A Peierls distortion of the Hubbard model on the three-leg ladder at n = 1

Spin-½ electrons move on an infinite one-dimensional lattice with sites A, B, C, D, E and F in each cell. Each cell's bonds, with the far end's cell offset in brackets, are of three types:
  α (legs): A–D, C–F, D–A(1), F–C(1)
  β (legs): B–E, E–B(1)
  γ (rungs): A–B, B–C, D–E, E–F
Coordination numbers are 3 for A, C, D and F, and 4 for B and E.

  H = −Σ_bonds t T_ij + Σ_sites (U/2) q_i²,

with T_ij = Σ_σ (c†_iσ c_jσ + h.c.) and q_i = n_i − 1. Here t = 1 and U = 4. There is n = 1 electron per site, and e is the ground-state energy per site. A static distortion multiplies t by 1 + u on A–D and C–F, and by 1 − u on D–A(1) and F–C(1), at an elastic cost Ku² per site, with |u| ≤ 1. For which K does the minimum of Φ = e(u) + Ku² provably lie at u ≠ 0, and where?

Bounds on e, Φ and |u| are rounded outwards (lower ones down, upper ones up), and the limits on K down. Gaps come from the printed numbers.

Lower bounds come from Anderson's argument. In a symmetry-averaged state equivalent terms have equal means, so one cell of H has the same mean as any cluster operator h with the same total coefficient for each type of term. That mean is at least the lowest level of h over all particle numbers, or the sum of these if several clusters share h. The equivalent sites are A ~ C ~ D ~ F and B ~ E. At u ≠ 0 only the symmetries that keep the distortion count, so some types split. The coefficients are optimized on the sites A0 D0 E0 A1 (I) and B0 D0 E0 B1 (II), and then on A0 B0 D0 E0 A1 B1 D1, there with T_ij and S_i·S_j allowed on further pairs (S_i the spin at i), in 2 s a point. Sites are named by position, so B1 is site B of cell 1. Upper bounds are from matrix-product states of bond dimension up to 56. The gap between the two is given relative to the energy 0.740 that the undistorted trial state gains over uncorrelated sites, filled at random so as to minimize just the on-site terms. These have energy 0.

At u = 0, with sites numbered from 1 as listed, the coefficients on four sites round to
  h on I = −4(T_12 + T_24)/2 − 2.66 T_23 + 7.73 q_2² + 0.36 q_3².
  h on II = −2(T_13 + T_34)/2 − 1.34 T_23 + 0.27 q_2² + 3.64 q_3².
With 0, 1, 2, … electrons the lowest levels are about 8.09, −1.28, −4.60, −4.702, −4.702, −4.702, −4.60, −1.28, 8.09 on I; 3.91, −0.60, −2.33, −2.401, −2.401, −2.401, −2.33, −0.60, 3.91 on II. The proved minima give e ≥ [−4.7022 − 2.4010]/6 ≥ −1.184.

At u = 0.5, the coefficients on four sites round to
  h on I = −3 T_12 − T_24 − 2.71 T_23 + 0.56 q_1² + 7.37 q_2² − 0.01 q_4² + 0.21 q_3².
  h on II = −T_13 − T_34 − 1.29 T_23 + 0.08 q_2² + 3.79 q_3².
The levels are about 8.13, −1.18, −4.99, −5.190, −5.190, −5.190, −4.99, −1.18, 8.13 on I; 3.87, −0.72, −2.329, −2.353, −2.353, −2.353, −2.329, −0.72, 3.87 on II. The proved minima give e ≥ [−5.1905 − 2.3528]/6 ≥ −1.258.

The table's other lower bounds, including all those on 7 sites, come from separate certificates that are not shown. Unless stated otherwise, what follows uses the better lower bound in each row.
u | lower bound, 4 sites | lower bound, 7 sites | upper bound | gap
0 | −1.184 | −0.915 | −0.740 | 24%
0.1 | −1.187 | −0.927 | – | –
0.2 | −1.196 | −0.937 | −0.768 | 23%
0.3 | −1.211 | −0.952 | −0.802 | 20%
0.4 | −1.232 | −0.971 | −0.842 | 17%
0.5 | −1.258 | −0.995 | −0.885 | 15%
0.6 | −1.289 | −1.024 | −0.932 | 12%
0.8 | −1.364 | −1.095 | −1.032 | 8.5%
1 | −1.456 | −1.186 | – | –

The lattice distorts if some trial state has Φ below the lower bound at u = 0:
  u = 0.2: −0.768 is too high
  u = 0.3: −0.802 is too high
  u = 0.4: −0.842 is too high
  u = 0.5: −0.885 is too high
  u = 0.6: (−0.915 + 0.932)/0.6² proves it for K < 0.047
  u = 0.8: (−0.915 + 1.032)/0.8² proves it for K < 0.182
So u ≠ 0 for every K < 0.182. The bound from four sites would prove nothing. If the trial energy at u = 0 were exact, the limit would be 0.700.

A symmetry reverses u, and e is concave in u since H is linear in it. So between grid points e lies above the chords of the lower bounds. At K = 0.15 the best trial state has Φ ≤ −1.032 + 0.15 × 0.8² ≤ −0.936.
range of u | slope of the chord | Φ is at least | verdict
0 to 0.1 | −0.12 | −0.926 | excluded
0.1 to 0.2 | −0.1 | −0.931 | excluded
0.2 to 0.3 | −0.15 | −0.939 | possible
0.3 to 0.4 | −0.19 | −0.947 | possible
0.4 to 0.5 | −0.24 | −0.958 | possible
0.5 to 0.6 | −0.29 | −0.970 | possible
0.6 to 0.8 | −0.355 | −0.999 | possible
0.8 to 1 | −0.455 | −1.036 | possible
Solving for the crossings, and rounding outwards, leaves 0.26 ≤ |u| ≤ 1.

At K = 0.1, u = 0.8 gives Φ ≤ −0.968, which leaves 0.48 ≤ |u| ≤ 1. At K = 0.3, u = 0.8 gives Φ ≤ −0.840, which leaves every u. At K = 0.9, u = 0 gives Φ ≤ −0.740, which leaves |u| ≤ 0.55.